A sum of squares for a compass model on an infinite triangular tube

Each site has a spin ½ with Pauli matrices X, Y, Z, and a string is a product of these. H is the sum of h over all shifts of the site numbers by multiples of 3. Enclose the ground-state energy per cell, e₀, for
  (a) h = 2Y₁Y₂ − Z₁Z₃ − 3X₁X₄ − Z₂Z₃ − 3X₂X₅ − 3X₃X₆
  (b) h = −Y₁Y₂ − 4Z₁Z₃ − 2X₁X₄ − X₂X₃ − Z₂Z₅ − X₃X₆

Bounds are rounded outwards (lower ones down, upper ones up). Unless stated otherwise, percentages come from the rounded numbers as printed.

(a) Giving each term its own lowest eigenvalue, e₀ ≥ −13. The aim is to write the energy as a constant plus squares A†A, whose means cannot be negative. H is unchanged by shifts. Average the ground state over them, and write ≃ between operators that then have equal means. In A†A, two strings with real coefficients leave a cross term only if they commute, and a relative factor i reverses that. Take
  A₁ = 10 − 9X₁X₄ + 3Y₄Y₅ − 2Z₄Z₆
    A₁² = 194 − 180X₁X₄ + 60Y₄Y₅ − 40Z₄Z₆ ≃ 194 − 180X₁X₄ + 60Y₁Y₂ − 40Z₁Z₃
  A₂ = 9 − 10X₂X₅ − 3iX₂Y₄Z₅ − 2iX₂Y₅Z₆
    A₂†A₂ = 194 − 180X₂X₅ + 60Y₄Y₅ − 40Z₅Z₆ ≃ 194 − 180X₂X₅ + 60Y₁Y₂ − 40Z₂Z₃
  A₃ = 10X₃ − 9X₆ + iZ₁Y₃ + iZ₂Y₃
    A₃†A₃ = 183 − 180X₃X₆ − 20Z₁Z₃ − 20Z₂Z₃ + 2Z₁Z₂
Let W = A₁² + A₂†A₂ + A₃†A₃, and compare it with the energy term by term:
operator | coefficient in W | in 60h
Y₁Y₂ | 60 + 60 = 120 | 120
Z₁Z₃ | −40 − 20 = −60 | −60
X₁X₄ | −180 | −180
Z₂Z₃ | −40 − 20 = −60 | −60
X₂X₅ | −180 | −180
X₃X₆ | −180 | −180
Z₁Z₂ | 2 | 0
1 | 194 + 194 + 183 = 571 | 0
So 60h ≃ W − 571 − 2Z₁Z₂. As ⟨W⟩ ≥ 0 and no string's mean exceeds 1 in size, e₀ ≥ (−571 − 2)/60 = −9.55.

For an upper bound, take the state (unnormalized, with Z = 1 on ↑), repeated every three sites:
  5|↑↑↑⟩ + 4|↑↑↓⟩ − 5|↑↓↑⟩ − 5|↑↓↓⟩ + 5|↓↑↑⟩ + 5|↓↑↓⟩ − 4|↓↓↑⟩ − 5|↓↓↓⟩ on sites 1, 2 and 3, with ⟨X₁⟩ = ⟨X₃⟩ = 90/91, ⟨X₂⟩ = −90/91, ⟨Y₁Y₂⟩ = −10/91, ⟨Z₁Z₃⟩ = ⟨Z₂Z₃⟩ = 9/91
A term's mean is the product of its parts' means in the blocks. This gives ⟨h⟩ = 2·(−10/91) − 9/91 − 3·(90/91)·(90/91) − 9/91 − 3·(−90/91)·(−90/91) − 3·(90/91)·(90/91) ≤ −9.2208.

Hence −9.55 ≤ e₀ ≤ −9.2208, a gap of 3.6% of the trial energy's depth below the spectrum's mean (at 0). A ring of 12 sites gives −9.265 (uncertified). Of the unrounded lower bound's slack in that ring, in shares rounded to add up, the squares in turn hold 39%, 39%, 13%, and the leftover terms 9%.

(b) Term by term, e₀ ≥ −10. Average as before. Take
  A₁ = 3 − 8X₃X₆ + X₄X₇ − 5iZ₁Y₃X₆ + iX₄Y₅Z₆ − iZ₄X₅Y₆ − iY₄Z₆X₇
    A₁†A₁ = 102 − 48X₃X₆ + 6X₄X₇ − 16X₃X₄X₆X₇ − 80Z₁Z₃ − 16X₃X₄Y₅Y₆ − 16X₃Z₄X₅Z₆ + 16X₃Y₄Y₆X₇ − 2Y₄X₅Y₆X₇ + 2Z₄Z₆ + 2X₄X₅X₆X₇ ≃ 102 − 48X₃X₆ + 6X₁X₄ − 16X₃X₄X₆X₇ − 78Z₁Z₃ − 16X₃X₄Y₅Y₆ − 16X₃Z₄X₅Z₆ + 16X₃Y₄Y₆X₇ − 2Y₁X₂Y₃X₄ + 2X₁X₂X₃X₄
  A₂ = 7X₁X₄ − 3X₂X₃ − 4Z₂Z₅ + 4iX₁Y₄Z₆
    A₂†A₂ = 90 − 42X₁X₂X₃X₄ − 56X₁Z₂X₄Z₅ − 56Z₄Z₆ ≃ 90 − 42X₁X₂X₃X₄ − 56X₁Z₂X₄Z₅ − 56Z₁Z₃
  A₃ = 8 − 2Y₁Y₂ − 4X₁X₄ − 2X₂X₃ − 5Z₂Z₅ − 3iY₁Z₃X₄
    A₃†A₃ = 122 − 32Y₁Y₂ − 64X₁X₄ − 32X₂X₃ − 80Z₂Z₅ + 16X₁X₂X₃X₄ + 40X₁Z₂X₄Z₅ − 24Z₁Z₃ + 12Y₁X₂Y₃X₄
  A₄ = 9 − 2Y₄Y₅ − 9Z₄Z₆ − 2X₄X₇ − 2X₅X₆ + 2iX₃Z₄Y₆ + 2iY₄Z₆X₇
    A₄†A₄ = 182 − 36Y₄Y₅ − 154Z₄Z₆ − 72X₄X₇ − 36X₅X₆ + 8X₃X₄Y₅Y₆ − 36X₃X₆ + 8X₄X₅X₆X₇ − 8X₃Y₄Y₆X₇ + 8X₃Z₄X₅Z₆ − 8Y₄X₅Y₆X₇ + 8X₃X₄X₆X₇ ≃ 182 − 36Y₁Y₂ − 154Z₁Z₃ − 72X₁X₄ − 36X₂X₃ + 8X₃X₄Y₅Y₆ − 36X₃X₆ + 8X₁X₂X₃X₄ − 8X₃Y₄Y₆X₇ + 8X₃Z₄X₅Z₆ − 8Y₁X₂Y₃X₄ + 8X₃X₄X₆X₇
Let W = 2A₁†A₁ + 2A₂†A₂ + 3A₃†A₃ + 4A₄†A₄:
operator | in W | in 240h
Y₁Y₂ | 3·(−32) + 4·(−36) = −240 | −240
Z₁Z₃ | 2·(−78) + 2·(−56) + 3·(−24) + 4·(−154) = −956 | −960
X₁X₄ | 2·6 + 3·(−64) + 4·(−72) = −468 | −480
X₂X₃ | 3·(−32) + 4·(−36) = −240 | −240
Z₂Z₅ | 3·(−80) = −240 | −240
X₃X₆ | 2·(−48) + 4·(−36) = −240 | −240
X₃X₄X₆X₇ | 2·(−16) + 4·8 = 0 | 0
X₃X₄Y₅Y₆ | 2·(−16) + 4·8 = 0 | 0
X₃Z₄X₅Z₆ | 2·(−16) + 4·8 = 0 | 0
X₃Y₄Y₆X₇ | 2·16 + 4·(−8) = 0 | 0
Y₁X₂Y₃X₄ | 2·(−2) + 3·12 + 4·(−8) = 0 | 0
X₁X₂X₃X₄ | 2·2 + 2·(−42) + 3·16 + 4·8 = 0 | 0
X₁Z₂X₄Z₅ | 2·(−56) + 3·40 = 8 | 0
1 | 2·102 + 2·90 + 3·122 + 4·182 = 1478 | 0
So 240h ≃ W − 1478 − 4Z₁Z₃ − 12X₁X₄ − 8X₁Z₂X₄Z₅. Thus e₀ ≥ (−1478 − 4 − 12 − 8)/240 = −751/120 ≥ −6.2584.

For an upper bound, take the state, repeated every three sites:
  6|↑↑↑⟩ + 3|↑↑↓⟩ + |↑↓↑⟩ − 3|↓↑↑⟩ − 6|↓↑↓⟩ − |↓↓↑⟩ − |↓↓↓⟩ on sites 1, 2 and 3, with ⟨X₁⟩ = −74/93, ⟨Z₂⟩ = 29/31, ⟨X₃⟩ = 74/93, ⟨Y₁Y₂⟩ = 4/31, ⟨Z₁Z₃⟩ = 55/93, ⟨X₂X₃⟩ = 8/31
This gives ⟨h⟩ = −4/31 − 4·(55/93) − 2·(−74/93)·(−74/93) − 8/31 − (29/31)·(29/31) − (74/93)·(74/93) ≤ −5.5272.

Hence −6.2584 ≤ e₀ ≤ −5.5272, a gap of 13% of the trial energy's depth below the spectrum's mean (at 0). A ring of 12 sites gives −5.856. The squares hold 20%, 27%, 22%, 19%, and the leftover terms 12%.